Shooting with a truncated series for a Coulomb-plus-linear potential in three dimensions

(a) A particle in three dimensions has H = −∇² + V with V = r/5 − 2/r (ħ²/2m = 1). E₀ is its lowest energy with angular momentum ℓ = 2. Enclose E₀ with a few terms of a Taylor series.
(b) As in (a), with V = r/5 − 10/r.

(a) Writing ψ = r²Yf(r), with Y a spherical harmonic, makes f a radial function in 7 dimensions, with ∇²f = f″ + 6f′/r and weight r⁶.

Solve (H − E)Pφ = 0 by a series P = Σcₙrⁿ with c₀ = 1, and cut it off, leaving (H − E)Pφ = Rφ. If P > 0 and R ≥ 0, Barta's inequality gives E₀ ≥ E. If R ≤ 0 up to a first zero of P, then Pφ cut off there is a trial state, and E₀ ≤ E.

With E = 4/5 and φ = e^(−r), n(n + 5)cₙ = (2n + 2)cₙ₋₁ − (9/5)cₙ₋₂ + (1/5)cₙ₋₃. So c₁ = 4/6 = 2/3 and c₂ = (4 − 9/5)/14 = 11/70. Stopping there,
  P = 11r²/70 + 2r/3 + 1 > 0
  R = 11r³/350 − 157r²/1050 + 9r/35 = (11/350)r(r − 157/66)² + 10991r/138600 ≥ 0
so E₀ ≥ 4/5 = 0.8.

With E = 11/10 and φ = e^(−r), n(n + 5)cₙ = (2n + 2)cₙ₋₁ − (21/10)cₙ₋₂ + (1/5)cₙ₋₃. So c₁ = 4/6 = 2/3, c₂ = (4 − 21/10)/14 = 19/140, c₃ = (38/35 − 7/5 + 1/5)/24 = −1/210 and c₄ = (−1/21 − 57/200 + 2/15)/36 = −31/5600. Stopping there,
  P(8) = 1 + 16/3 + 304/35 − 256/105 − 3968/175 < 0
  −R = 31r⁵/28000 − 1793r⁴/168000 + 41r³/1400 = (31/28000)r³(r − 5)² + 67r⁴/168000 + 9r³/5600 ≥ 0 up to r = 8
so E₀ ≤ 11/10 = 1.1.

So 0.800 ≤ E₀ ≤ 1.100, a gap of 44% of the kinetic energy (0.682). Numerically (uncertified) E₀ ≈ 0.9564. On the same scale the lower bound misses it by 23%, and the upper by 21%.

(b) With E = −5/2 and φ = e^(−2r), n(n + 5)cₙ = (4n − 2)cₙ₋₁ − (3/2)cₙ₋₂ + (1/5)cₙ₋₃. So c₁ = 2/6 = 1/3 and c₂ = (2 − 3/2)/14 = 1/28. Stopping there,
  P = r²/28 + r/3 + 1 > 0
  R = r³/140 + 11r²/840 + 2r/35 ≥ 0
so E₀ ≥ −5/2 = −2.5.

With E = −23/10 and φ = e^(−2r), n(n + 5)cₙ = (4n − 2)cₙ₋₁ − (17/10)cₙ₋₂ + (1/5)cₙ₋₃. So c₁ = 2/6 = 1/3, c₂ = (2 − 17/10)/14 = 3/140 and c₃ = (3/14 − 17/30 + 1/5)/24 = −2/315. Stopping there,
  P(13) = 1 + 13/3 + 507/140 − 4394/315 < 0
  −R = 2r⁴/1575 − 19r³/1260 + 739r²/12600 = (2/1575)r²(r − 95/16)² + 311r²/22400 ≥ 0 up to r = 13
so E₀ ≤ −23/10 = −2.3.

So −2.500 ≤ E₀ ≤ −2.300, a gap of 6.3% of the kinetic energy (3.16). Numerically (uncertified) E₀ ≈ −2.3733. On the same scale the lower bound misses it by 4.0%, and the upper by 2.3%.